Is there a complete gap above band 4 of a body-centred tetragonal lattice with space group I4̄c2?

An atom in the infinite continuum has H = −∇² + V with

V = 3 (sin 2x sin y cos z − sin x sin 2y cos z) + 4 (sin 2x sin y sin z + sin x sin 2y sin z).

The coordinates are the phases bᵢ·r of the conventional cell's reciprocal basis, so ∇² = ∂x² + ∂y² + 0.75∂z², with energies in units of ħ²b₁²/2m. Reciprocal vectors G = (h, j, l) have integer entries with h + j + l even, and |G|² = h² + j² + 0.75l². Bound Δ = min E₅(k) − max E₄(k), over the whole Brillouin zone of the primitive cell.

Bounds are rounded outwards (lower ones down, upper ones up), and squared distances are rounded up. Percentages and bounds on Δ come from the printed numbers, unless marked “before rounding” or “by slope”.

Term by term V ≥ −(3×2 + 4×2) = −14, and subdividing the cell proves V ≥ v = −6.16.

Symmetry and time reversal leave 1/16 of the zone, a polyhedron with corners Γ = (0, 0, 0), (1/2, 1/2, 0), (1/2, 1/2, 1/2), (0, 0, 1), (7/8, 0, 0), (1/8, 0, 1), (7/8, 1/8, 0) and (1/8, 1/8, 1), where |k|² ≤ 25/32. Plane waves up to a cutoff give upper bounds. On the rest H(k) ≥ d(G) = (|G| − |k|max)² − 6.16. If every d exceeds 0.6, subtracting Σ V|G⟩⟨G|V/(d − 0.6) over them (Schur) gives a lower matrix, whose levels below 0.6 are lower bounds at every k. Where a coarse search puts the edges, the two matrices give:

G² up to | waves | least d | E₄ at Γ | E₅ at (0, 0, 1)
5 | 27 | (√5.75 − 0.884)² − 6.16 ≈ −3.9 | ≤ 0.397, no lower bound | ≤ 0.751, no lower bound
8 | 63 | (√9.75 − 0.884)² − 6.16 ≈ −1.1 | ≤ 0.034, no lower bound | ≤ 0.110, no lower bound
14 | 145 | (√15.75 − 0.884)² − 6.16 ≈ 3.4 | [−0.413, −0.262] | [−0.293, −0.155]
23.75 | 305 | (√25.75 − 0.884)² − 6.16 ≈ 11.4 | [−0.305, −0.292] | [−0.1914, −0.1873]
32 | 471 | (√34 − 0.884)² − 6.16 ≈ 18.3 | [−0.2984, −0.2971] | [−0.18979, −0.18937]

With 471 waves, the symmetry points and corners show that Δ ≤ −0.189 + 0.299 = 0.11:

k | levels for V = 0 | lower bands, roughly | E₄ | E₅
Γ | 0, 7/4 (×8) | −1.08, −0.52, −0.30 | [−0.299, −0.297] | [0.245, 0.246]
(1/2, 0, 1/2) | 7/16 (×2), 23/16 (×4) | −0.77, −0.77, −0.47 | [−0.472, −0.469] | [0.430, 0.432]
(1/2, 1/2, 0) | 1/2 (×2), 5/4 (×4) | −0.81, −0.74, −0.45 | [−0.333, −0.330] | [0.026, 0.028]
(1/2, 1/2, 1/2) | 11/16 (×4), 35/16 (×4) | −0.68, −0.68, −0.60 | [−0.604, −0.601] | [0.502, 0.504]
(0, 0, 1) | 3/4 (×2), 1 (×4) | −0.62, −0.62, −0.59 | [−0.481, −0.479] | [−0.190, −0.189]
(7/8, 0, 0) | 0.77 (×3), 1.02 (×2) | −0.66, −0.62, −0.58 | [−0.453, −0.449] | [−0.180, −0.178]
(7/8, 1/8, 0) | 25/32 (×4), 41/32 (×2) | −0.67, −0.64, −0.57 | [−0.429, −0.425] | [−0.169, −0.168]

In between, use that H(k) − |k|² is affine in k. Cut the domain into five cells and freeze the four lowest states of each centre. Their top Ritz value is at least E₄ and convex in k, so the corners prove E₄ ≤ 0.157:

corners | top Ritz value there
Γ, (0, 0, 1), (1/8, 0, 1), (1/8, 1/8, 1) | 0.031, −0.419, −0.396, −0.369
Γ, (1/2, 1/2, 0), (1/2, 1/2, 1/2), (7/8, 1/8, 0) | 0.114, −0.240, −0.367, −0.068
Γ, (1/2, 1/2, 1/2), (1/8, 0, 1), (1/8, 1/8, 1) | 0.067, −0.157, −0.259, −0.275
Γ, (1/2, 1/2, 1/2), (7/8, 0, 0), (1/8, 0, 1) | 0.104, −0.393, 0.157, 0.071
Γ, (1/2, 1/2, 1/2), (7/8, 0, 0), (7/8, 1/8, 0) | 0.138, −0.160, −0.234, −0.253

For E₅, cut the domain afresh, and in each cell add to the lower matrix a large multiple of the projector on the centre's four lowest states. That has rank four, so the least eigenvalue μ is still at most E₅. For any point c, μ − |k − c|² is concave in k, so its least value at the corners bounds the whole cell. With rounded entries this gives E₅ ≥ −0.646:

corners | μ there | c | squared distance to c | least difference
Γ, (0, 0, 1), (1/8, 0, 1), (1/8, 1/8, 1) | 0.049, −0.287, −0.277, −0.268 | (0.02, 0.02, 0.72) | 0.390, 0.060, 0.071, 0.081 | −0.349
Γ, (1/2, 1/2, 0), (1/2, 1/2, 1/2), (7/8, 1/8, 0) | 0.147, −0.015, 0.351, −0.208 | (0.64, 0.09, 0) | 0.418, 0.188, 0.376, 0.057 | −0.271
Γ, (1/2, 1/2, 1/2), (1/8, 0, 1), (1/8, 1/8, 1) | 0.049, 0.363, −0.305, −0.295 | (0.09, 0.02, 0.73) | 0.409, 0.439, 0.057, 0.067 | −0.362
Γ, (1/2, 1/2, 1/2), (7/8, 0, 0), (1/8, 0, 1) | 0.080, 0.428, −0.296, −0.332 | (0.49, 0, 0.51) | 0.436, 0.251, 0.344, 0.314 | −0.646
Γ, (1/2, 1/2, 1/2), (7/8, 0, 0), (7/8, 1/8, 0) | 0.151, 0.268, −0.222, −0.212 | (0.65, 0.02, 0) | 0.423, 0.441, 0.052, 0.062 | −0.274

Conversely, E₄ ≥ −0.2984 at Γ and E₅ ≤ −0.18937 at (0, 0, 1), so Δ ≤ 0.10903. The slack is the distance to that, as a share of its size. Now bisect the worst cell repeatedly, each half keeping its parent's bound if that is better. Here the corner values and distances aren't rounded. For comparison, the last column uses only that √(E + 6.16) has slope at most 1 in k, with at least as many cells.

cells | max E₄ ≤ | min E₅ ≥ | Δ ≥ | slack | time | Δ ≥, by slope
5 + 5 | 0.157 | −0.642 | −0.799 | 833% | 3.1 s | −5.852
8 + 8 | 0.114 | −0.361 | −0.475 | 536% | 6.2 s | −5.154
40 + 40 | −0.186 | −0.253 | −0.067 | 161% | 37 s | −2.780
200 + 200 | −0.286 | −0.191 | 0.095 | 13% | 210 s | −1.420
800 + 800 | −0.2971 | −0.1898 | 0.1073 | 1.6% | 830 s | −0.677

So 0.1073 ≤ Δ ≤ 0.10903, and the gap is complete. Before rounding, the cutoff's uncertainty in the two levels behind the upper bound makes up nearly all of this interval. The cells that could still hold the edges are too spread out to locate them.

The same proof at other depths gives:

V scaled by | max E₄ | min E₅ | Δ
0.25 | [1.477, 1.483] | [0.901, 0.903] | [−0.582, −0.574]
0.5 | [0.998, 1.004] | [0.608, 0.610] | [−0.396, −0.388]
0.75 | [0.399, 0.407] | [0.211, 0.215] | [−0.196, −0.184]
1 | [−0.2984, −0.2971] | [−0.1898, −0.18937] | [0.1073, 0.10903]

The gap opens between 0.75 and 1 times this depth.